Anticommutation bounds for Ising bonds with mixed axes on a pair of butterflies linked at the bodies

With Pauli matrices X, Y, Z on 8 sites, H is the sum of
XᵢXⱼ on i–j = 1–2, 1–3, 1–4, 2–3, 2–4, 5–8, 6–7
2ZᵢZⱼ on i–j = 5–7, 6–8
YᵢYⱼ on i–j = 1–5, 2–6, 5–6
Bound its lowest eigenvalue E₀.

Bounds, including those on the stars' eigenvalues, are rounded outwards (lower ones down, upper ones up). Percentages come from the printed bounds.

The 12 terms alone give E₀ ≥ −10×1 − 2×2 = −14. If strings P anticommute in pairs, (Σ cP)² = Σ c². Split H into such groups, and add up their minima:
  X₁X₃ + Y₁Y₅ ≥ −√2
  X₅X₈ + 2Z₅Z₇ + Y₅Y₆ ≥ −√6
  X₆X₇ + 2Z₆Z₈ + Y₂Y₆ ≥ −√6
  the 4 terms left, one by one, ≥ −4
So E₀ ≥ −4×1 − √2 − 2×√6 ≥ −10.314.

Halving some terms between two groups does better:
  X₁X₂ + 0.5Y₁Y₅ ≥ −√1.25
  X₁X₃ ≥ −1
  X₁X₄ + 0.5Y₁Y₅ ≥ −√1.25
  X₂X₃ + 0.5Y₂Y₆ ≥ −√1.25
  X₂X₄ + 0.5Y₂Y₆ ≥ −√1.25
  X₅X₈ + 2Z₆Z₈ + 0.5Y₅Y₆ ≥ −√5.25
  X₆X₇ + 2Z₅Z₇ + 0.5Y₅Y₆ ≥ −√5.25
So E₀ ≥ −4×√1.25 − 1 − 2×√5.25 ≥ −10.055.

Or split H into stars, each with half of each of one site's bonds. Their lowest eigenvalues are at least −1.582 for {1,2}, −1 for {3,4}, −1.501 for {5,6} and −1.119 for {7,8}, so E₀ ≥ −10.404.

From above, take a stabilizer state with X₁X₃ = X₁X₄ = X₂X₃ = Z₅Z₇ = Z₆Z₈ = −1. Then X₂X₄ = X₁X₃·X₁X₄·X₂X₃ = −1 and X₁X₂ = X₁X₃·X₂X₃ = +1 (frustrated). The other 5 terms average 0, as each anticommutes with one of these (X₅X₈ with Z₅Z₇, X₆X₇ with Z₅Z₇, Y₁Y₅ with X₁X₃, Y₂Y₆ with X₂X₃, Y₅Y₆ with Z₅Z₇). So E₀ ≤ −2×2 − 4×1 + 1 = −7.

Diagonalization certifies −7.89482 ≤ E₀ ≤ −7.89481. Relative to that upper bound, the groups are 27% off, the stars 32% and the stabilizer state 11%. A moment bound minimizes ⟨H⟩ requiring only ⟨O†O⟩ ≥ 0, for O in the span of 1 and:
  the 24 single Paulis (11 moments after symmetry): E₀ ≥ −12.001, 52% off
  the 12 terms, knowing only which anticommute (Lovász): E₀ ≥ −9.936, 26% off
  the terms, with their true products (23 moments): E₀ ≥ −8.080, 2.3% off
  + all strings on a site or bond (53 moments): E₀ ≥ −7.908, 0.17% off
  + products of touching terms (69 moments): E₀ ≥ −7.89482, <0.001% off
  + products of any two terms (111 moments, 0.2 s): E₀ ≥ −7.89482, <0.001% off

Uncertified means of each type of term:
term | Lovász | last relaxation | a ground state
XX | −0.802 | −0.533 | −0.533
ZZ | −0.853 | −0.829 | −0.829
YY | −0.302 | −0.283 | −0.283